Rydberg blockade on a 20-site patch of the kagome lattice, at detuning Δ = 0

20 atoms sit on a triangular grid of spacing 1 (dots are empty):
   .   1   2   .
 3   .   4   .   5
   6   7   8   9
 .  10   .  11   .
  12  13  14  15
16   .  17   .  18
   .  19  20   .
A radius of 1.3 blockades 28 pairs. No such pair may be doubly excited. In units of half the Rabi frequency, H = −Σ σˣᵢ − Δk on the allowed configurations, where k counts excited atoms and Δ = 0. Bound the lowest energy E₀.

Bounds, including those on Hψ/ψ, ⟨k⟩ and the cliques' levels, are rounded outwards (lower ones down, upper ones up). Widths come from the printed bounds.

Keeping the blockade only inside the cliques {1,2,4}, {3}, {5}, {6,7,10}, {8,9,11}, {12,16}, {13,14,17}, {15,18}, {19,20} enlarges the space, which can only lower the energy. Each clique is then a superatom whose drive grows as √size, with lowest level −√3 > −1.733, −√2 > −1.415 and −√1 = −1, so E₀ ≥ −4×1.733 − 3×1.415 − 2×1 = −13.177.

Off-diagonal elements are ≤ 0, so E₀ ≥ min Hψ/ψ for any ψ > 0 (Barta). The N(k) configurations with k excitations leave at most F(k) atoms free to be excited. Take ψ = 0.65ᵏ. Then Hψ/ψ (last column) is lowest for an excited set that leaves the most free:
k | N | such a set | its free atoms | F | −k/0.65 − 0.65F ≥
0 | 1 | {} | {1…20} | 20 | −13
1 | 20 | {3} | {1,2,4,5,7…20} | 18 | −13.24
2 | 162 | {3,5} | {1,2,4,7,8,10…20} | 16 | −13.48
3 | 692 | {3,5,16} | {1,2,4,7,8,10,11,13,14,15,17,18,19,20} | 14 | −13.72
4 | 1699 | {3,5,16,18} | {1,2,4,7,8,10,11,13,14,17,19,20} | 12 | −13.96
5 | 2442 | {1,3,5,16,18} | {7,8,10,11,13,14,17,19,20} | 9 | −13.55
6 | 1995 | {1,3,5,7,11,18} | {12,13,16,17,19,20} | 6 | −13.14
7 | 852 | {1,3,5,7,11,16,18} | {13,17,19,20} | 4 | −13.37
8 | 161 | {1,3,5,7,11,13,16,18} | {19,20} | 2 | −13.61
9 | 8 | {1,3,5,7,11,13,16,18,19} | {} | 0 | −13.85
So this ψ gives E₀ ≥ −13.96. From above, ψ = 0.6ᵏ weights the rows by N×0.36ᵏ ≈ 1, 7.20, 21.0, 32.3, 28.5, 14.8, 4.34, 0.668, 0.0454, 0.000812. The unrounded weights give ⟨k⟩ ≥ 3.324, so E₀ ≤ −(2/0.6)⟨k⟩ ≤ −11.08.

Now let ψ be any function of k. Barta gives E₀ ≥ −13.6 if every ratio r(k) = ψ(k+1)/ψ(k) has F(k)r(k) ≤ 13.6 − k/r(k−1). Rounding each down:
  r(0) = 13.6/20 → 0.68
  r(1) = (13.6 − 1/0.68)/18 → 0.6738
  r(2) = (13.6 − 2/0.6738)/16 → 0.6644
  r(3) = (13.6 − 3/0.6644)/14 → 0.6489
  r(4) = (13.6 − 4/0.6489)/12 → 0.6196
  r(5) = (13.6 − 5/0.6196)/9 → 0.6144
  r(6) = (13.6 − 6/0.6144)/6 → 0.639
  r(7) = (13.6 − 7/0.639)/4 → 0.6613
  r(8) = (13.6 − 8/0.6613)/2 → 0.7513
and finally 13.6 − 9/0.7513 ≈ 1.6 ≥ 0. This is a tridiagonal eigenproblem with squared off-diagonals (k+1)F(k) = 20, 36, 48, 56, 60, 54, 42, 32, 18. Rayleigh's upper bound replaces F(k) by its mean (k+1)N(k+1)/N(k), giving 20, 2²×162/20 ≈ 32.4, 3²×692/162 ≈ 38.4, 4²×1699/692 ≈ 39.3, 5²×2442/1699 ≈ 35.9, 6²×1995/2442 ≈ 29.4, 7²×852/1995 ≈ 20.9, 8²×161/852 ≈ 12.1, 9²×8/161 ≈ 4.02.

Or each excited atom brings its own factor:
atoms | neighbours | factor | true occupation ≈
3, 5, 16, 18 | 3: {6} | 0.87 | 0.38
1, 2, 19, 20 | 1: {2,4} | 0.64 | 0.21
6, 9, 12, 15 | 6: {3,7,10} | 0.5 | 0.09
4, 17 | 4: {1,2,7,8} | 0.44 | 0.06
7, 8, 13, 14 | 7: {4,6,8,10} | 0.64 | 0.15
10, 11 | 10: {6,7,12,13} | 0.59 | 0.13
Of the 8032 configurations, none is worse than the first of these three:
  none excited, all free: −8×0.64 − 4×0.87 − 2×0.44 − 4×0.5 − 2×0.59 ≥ −12.660
  {1,5,6,8,13,15,16,19} excited, none free: −4/0.64 − 2/0.87 − 2/0.5 ≥ −12.549
  {1,5,6,8,12,15,17} excited, none free: −2/0.64 − 1/0.87 − 3/0.5 − 1/0.44 ≥ −12.548
So E₀ ≥ −12.660, against −13.96 with one factor.

Barta's and Rayleigh's bounds, each optimized separately, with parameters counted after symmetry and widths relative to the 11.4049 that driving provably gains:
  ψ(k), from the two tridiagonal eigenvalues (9 parameters): [−13.5977, −11.0945], 22%
  a factor per excited atom (6 parameters): [−12.6018, −11.3800], 11%
  × a function of k (14 parameters): [−12.0424, −11.3830], 5.8%
  × a factor per free atom (18 parameters, 0.1 s): [−11.5134, −11.4040], 0.96%
  × pair factors at distance 2 in the blockade graph (24 parameters, 0.2 s): [−11.5038, −11.4041], 0.87%
  eigenvector (all 8032 configurations): [−11.4050, −11.4049]

Elsewhere ψ(k) gives [−4.50, −4.19] at Δ = −4, [−24.79, −21.13] at Δ = 2 and [−180.90, −180.20] at Δ = 20. For large Δ the ends approach −9Δ − 18/Δ and −9Δ − 4.02/Δ.